Squares of differential operators for a quartic dispersion

(a) On the line, with p = −i d/dx, let H = p⁴ + (1/2)px²p + (1/2)x⁴ + 6x². Enclose E₀, the infimum of ⟨H⟩.
(b) As in (a), with H = p⁴ + (1/2)px²p + 2x⁴ + 6x².
(c) As in (a), with H = p⁴ + (1/2)px²p + 6x⁴ + 6x².

Bounds are rounded outwards (lower ones down, upper ones up). Gaps and percentages come from the rounded numbers as printed.

(a) H is real, so take ψ real. Products are reduced by parts: ∫fψψ′ = −½∫f′ψ², ∫fψ′ψ″ = −½∫f′ψ′² and ∫fψψ″ = ∫(½f″ψ² − fψ′²).

The squares
  ‖ψ″ − (1/4)x²ψ + ψ‖² = ⟨p⁴ + (1/2)px²p − 2p² + (1/16)x⁴ − (1/2)x² + 1/2⟩
  (7/16)‖x²ψ − (12/35)ψ‖² = ⟨(7/16)x⁴ − (3/10)x² + 9/175⟩
  2‖ψ′ + (9/5)xψ‖² = ⟨2p² + (162/25)x² − 18/5⟩
  (8/25)‖xψ‖² = ⟨(8/25)x²⟩
add up to ⟨H − 1067/350⟩, so E₀ ≥ 1067/350 > 3.048.

Mixing xψ′ into the squares does better:
  ‖ψ″ + (7/10)x²ψ + (41/30)xψ′ + (7/6)ψ‖² = ⟨p⁴ + (421/900)px²p − (37/10)p² + (49/100)x⁴ − (371/300)x² + 7/6⟩
  (1/100)‖x²ψ + xψ′ + (5/3)ψ‖² = ⟨(1/100)px²p + (1/100)x⁴ + (1/300)x² + 1/90⟩
  (1/45)‖xψ′ − (1/2)ψ‖² = ⟨(1/45)px²p + 1/60⟩
  (37/10)‖ψ′ + (155/111)xψ‖² = ⟨(37/10)p² + (4805/666)x² − 31/6⟩
  (31/1665)‖xψ‖² = ⟨(31/1665)x²⟩
These add up to ⟨H − 143/36⟩, so E₀ ≥ 143/36 > 3.972.

The state e^(−2x²/3) has ⟨p⁴⟩ = 4/3, ⟨px²p⟩ = 3/4, ⟨x⁴⟩ = 27/64 and ⟨x²⟩ = 3/8, so E₀ ≤ 4/3 + 3/8 + 27/128 + 9/4 = 1601/384 < 4.170.

So 3.972 ≤ E₀ ≤ 4.170, a gap of 5.1% of the height above the least value of H's Weyl symbol (3.87). Numerically (uncertified) E₀ ≈ 4.1208. On the same scale the lower bounds 3.048 and 3.972 miss it by 28% and 3.8%, and the upper by 1.3%.

(b) The squares
  ‖ψ″ − (1/4)x²ψ + ψ‖² = ⟨p⁴ + (1/2)px²p − 2p² + (1/16)x⁴ − (1/2)x² + 1/2⟩
  (31/16)‖x²ψ − (12/31)ψ‖² = ⟨(31/16)x⁴ − (3/2)x² + 9/31⟩
  2‖ψ′ + 2xψ‖² = ⟨2p² + 8x² − 4⟩
add up to ⟨H − 199/62⟩, so E₀ ≥ 199/62 > 3.209.

Mixing xψ′ into the squares does better:
  ‖ψ″ + (7/5)x²ψ + (9/5)xψ′ + (5/4)ψ‖² = ⟨p⁴ + (11/25)px²p − (43/10)p² + (49/25)x⁴ − (203/50)x² + 169/80⟩
  (1/25)‖x²ψ + (3/4)xψ′‖² = ⟨(9/400)px²p + (1/25)x⁴ − (9/100)x²⟩
  (3/80)‖xψ′‖² = ⟨(3/80)px²p⟩
  (43/10)‖ψ′ + (66/43)xψ‖² = ⟨(43/10)p² + (2178/215)x² − 33/5⟩
  (17/860)‖xψ‖² = ⟨(17/860)x²⟩
These add up to ⟨H − 359/80⟩, so E₀ ≥ 359/80 > 4.487.

The state e^(−3x²/4) has ⟨p⁴⟩ = 27/16, ⟨px²p⟩ = 3/4, ⟨x⁴⟩ = 1/3 and ⟨x²⟩ = 1/3, so E₀ ≤ 27/16 + 3/8 + 2/3 + 2 = 227/48 < 4.730.

The state (1 − x²/6)e^(−x²/2) has ⟨p⁴⟩ = 235/164, ⟨px²p⟩ = 131/164, ⟨x⁴⟩ = 59/164 and ⟨x²⟩ = 29/82, so E₀ ≤ 235/164 + 131/328 + 59/82 + 87/41 = 1533/328 < 4.674.

So 4.487 ≤ E₀ ≤ 4.674, a gap of 4.3% of the height above the least value of H's Weyl symbol (4.38). Numerically (uncertified) E₀ ≈ 4.6335. On the same scale the lower bounds 3.209 and 4.487 miss it by 33% and 3.3%, and the upper bounds 4.730 and 4.674 by 2.2% and 0.92%.

(c) The squares
  ‖ψ″ − (1/4)x²ψ + ψ‖² = ⟨p⁴ + (1/2)px²p − 2p² + (1/16)x⁴ − (1/2)x² + 1/2⟩
  (95/16)‖x²ψ − (12/95)ψ‖² = ⟨(95/16)x⁴ − (3/2)x² + 9/95⟩
  2‖ψ′ + 2xψ‖² = ⟨2p² + 8x² − 4⟩
add up to ⟨H − 647/190⟩, so E₀ ≥ 647/190 > 3.40.

Mixing xψ′ into the squares does better:
  ‖ψ″ + (73/30)x²ψ + (23/10)xψ′ + (7/5)ψ‖² = ⟨p⁴ + (127/300)px²p − (51/10)p² + (5329/900)x⁴ − (2993/300)x² + 541/150⟩
  (71/900)‖x²ψ + (63/71)xψ′ − (36/71)ψ‖² = ⟨(441/7100)px²p + (71/900)x⁴ − (29/100)x² + 99/1775⟩
  (31/2130)‖xψ′ − (38/31)ψ‖² = ⟨(31/2130)px²p + 437/11005⟩
  (51/10)‖ψ′ + (91/51)xψ‖² = ⟨(51/10)p² + (8281/510)x² − 91/10⟩
  (1/34)‖xψ‖² = ⟨(1/34)x²⟩
These add up to ⟨H − 502/93⟩, so E₀ ≥ 502/93 > 5.39.

The state e^(−5x²/6) has ⟨p⁴⟩ = 25/12, ⟨px²p⟩ = 3/4, ⟨x⁴⟩ = 27/100 and ⟨x²⟩ = 3/10, so E₀ ≤ 25/12 + 3/8 + 81/50 + 9/5 = 3527/600 < 5.88.

The state (1 − x²/6)e^(−2x²/3) has ⟨p⁴⟩ = 1484/681, ⟨px²p⟩ = 705/908, ⟨x⁴⟩ = 3537/14528 and ⟨x²⟩ = 525/1816, so E₀ ≤ 1484/681 + 705/1816 + 10611/7264 + 1575/908 < 5.77.

So 5.39 ≤ E₀ ≤ 5.77, a gap of 7.0% of the height above the least value of H's Weyl symbol (5.42). Numerically (uncertified) E₀ ≈ 5.668. On the same scale the lower bounds 3.40 and 5.39 miss it by 42% and 5.1%, and the upper bounds 5.88 and 5.77 by 3.9% and 1.9%.